Testing eight moments of three qubits

X, Y, Z are Pauli matrices. Does any state have these means?
  (a) ⟨X₁⟩ = −0.4, ⟨X₃⟩ = 0.8, ⟨Z₁⟩ = 0.9, ⟨X₁X₃⟩ = −0.3, ⟨Z₂Z₃⟩ = 0, ⟨X₁Z₂Z₃⟩ = −0.4, ⟨Y₁Z₂Y₃⟩ = −0.4, ⟨Z₁Z₂Z₃⟩ = −0.4
  (b) ⟨X₁⟩ = 0, ⟨X₃⟩ = 0.4, ⟨Z₁⟩ = 0.2, ⟨X₁X₃⟩ = −0.4, ⟨Z₂Z₃⟩ = −0.6, ⟨X₁Z₂Z₃⟩ = 0, ⟨Y₁Z₂Y₃⟩ = 0.4, ⟨Z₁Z₂Z₃⟩ = 0.2
  (c) ⟨X₁⟩ = −0.6, ⟨X₃⟩ = −0.1, ⟨Z₁⟩ = −0.8, ⟨X₁X₃⟩ = −0.5, ⟨Z₂Z₃⟩ = −0.1, ⟨X₁Z₂Z₃⟩ = −0.4, ⟨Y₁Z₂Y₃⟩ = 0, ⟨Z₁Z₂Z₃⟩ = 0.1
  (d) ⟨X₁⟩ = −0.3, ⟨X₃⟩ = 0.6, ⟨Z₁⟩ = 0.1, ⟨X₁X₃⟩ = −0.6, ⟨Z₂Z₃⟩ = 0.5, ⟨X₁Z₂Z₃⟩ = 0.8, ⟨Y₁Z₂Y₃⟩ = 0.4, ⟨Z₁Z₂Z₃⟩ = 0.5

(a) For A = x₁·X₁Z₂ + x₂·iY₁Z₂ + x₃·Z₃ + x₄·X₁Z₃ + x₅·iY₃ with real x, every state has ⟨A†A⟩ = xᵀMx ≥ 0. Here Mᵢⱼ is the real part of ⟨Oᵢ†Oⱼ⟩, for the operators O in A:
  M₁₁ = 1; M₁₂ = −⟨Z₁⟩; M₁₃ = ⟨X₁Z₂Z₃⟩; M₁₄ = ⟨Z₂Z₃⟩; M₁₅ = 0
  M₂₂ = 1; M₂₃ = 0; M₂₄ = −⟨Z₁Z₂Z₃⟩; M₂₅ = ⟨Y₁Z₂Y₃⟩
  M₃₃ = 1; M₃₄ = ⟨X₁⟩; M₃₅ = ⟨X₃⟩
  M₄₄ = 1; M₄₅ = ⟨X₁X₃⟩
  M₅₅ = 1
With the given numbers, M = [[1, −0.9, −0.4, 0, 0], [−0.9, 1, 0, 0.4, −0.4], [−0.4, 0, 1, −0.4, 0.8], [0, 0.4, −0.4, 1, −0.3], [0, −0.4, 0.8, −0.3, 1]]. No principal 2 × 2 minor is negative. Completing squares,
  10xᵀMx = (1/10)(10x₁ − 9x₂ − 4x₃)² + (1/10)(4x₂ − 4x₃ + 10x₄ − 3x₅)² + (1/30)(3x₂ − 20x₃ − 28x₅)² − (2/735)(49x₃ + 89x₅)² + (443/98)x₅².

The squared forms are independent, so a negative coefficient makes xᵀMx negative for some x, and no state has these means. For example, A = 3X₁Z₂ + 3iY₁Z₂ − X₁Z₃ + iY₃ demands 20 − 18⟨Z₁⟩ − 6⟨Z₂Z₃⟩ + 6⟨Z₁Z₂Z₃⟩ + 6⟨Y₁Z₂Y₃⟩ − 2⟨X₁X₃⟩ ≥ 0, but 20 − 18·0.9 + 6·(−0.4) + 6·(−0.4) − 2·(−0.3) = −0.4.

(b) With the given numbers, M = [[1, −0.2, 0, −0.6, 0], [−0.2, 1, 0, −0.2, 0.4], [0, 0, 1, 0, 0.4], [−0.6, −0.2, 0, 1, −0.4], [0, 0.4, 0.4, −0.4, 1]]. Completing squares,
  5xᵀMx = (1/5)(5x₃ + 2x₅)² + (1/5)(5x₁ − x₂ − 3x₄)² + (1/20)(−4x₂ + 8x₄ − 5x₅)² + (1/4)(4x₂ + x₅)² + (27/10)x₅².

No square has a negative coefficient, which proves nothing by itself. But the means are those of |↑↑↑⟩ + 2|↑↑↓⟩ − |↑↓↓⟩ + 2|↓↓↑⟩ (with Z = 1 on ↑), of squared norm 10.

(c) With the given numbers, M = [[1, 0.8, −0.4, −0.1, 0], [0.8, 1, 0, −0.1, 0], [−0.4, 0, 1, −0.6, −0.1], [−0.1, −0.1, −0.6, 1, −0.5], [0, 0, −0.1, −0.5, 1]]. Completing squares,
  10xᵀMx = (1/10)(8x₁ + 10x₂ − x₄)² + (1/10)(−x₃ − 5x₄ + 10x₅)² + (1/90)(18x₁ − 20x₃ − x₄)² + (1/2394)(−121x₃ + 133x₄)² − (439/665)x₃².

No state has these means: A = 4X₁Z₂ − 3iY₁Z₂ + 4Z₃ + 3X₁Z₃ + 2iY₃ demands 54 + 24⟨Z₁⟩ + 32⟨X₁Z₂Z₃⟩ + 24⟨Z₂Z₃⟩ + 18⟨Z₁Z₂Z₃⟩ − 12⟨Y₁Z₂Y₃⟩ + 24⟨X₁⟩ + 16⟨X₃⟩ + 12⟨X₁X₃⟩ ≥ 0, but 54 + 24·(−0.8) + 32·(−0.4) + 24·(−0.1) + 18·0.1 + 24·(−0.6) + 16·(−0.1) + 12·(−0.5) = −0.6.

(d) With the given numbers, M = [[1, −0.1, 0.8, 0.5, 0], [−0.1, 1, 0, −0.5, 0.4], [0.8, 0, 1, −0.3, 0.6], [0.5, −0.5, −0.3, 1, −0.6], [0, 0.4, 0.6, −0.6, 1]]. Completing squares,
  10xᵀMx = (2/5)(2x₂ + 3x₃ − 3x₄ + 5x₅)² + (1/10)(10x₁ − x₂ + 8x₃ + 5x₄)² + (1/390)(−21x₂ − 34x₃ + 39x₄)² + (1/30290)(466x₂ − 223x₃)² − (6439/1398)x₃².

No state has these means: A = X₁Z₂ − Z₃ − X₁Z₃ demands 3 − 2⟨X₁Z₂Z₃⟩ − 2⟨Z₂Z₃⟩ + 2⟨X₁⟩ ≥ 0, but 3 − 2·0.8 − 2·0.5 + 2·(−0.3) = −0.2.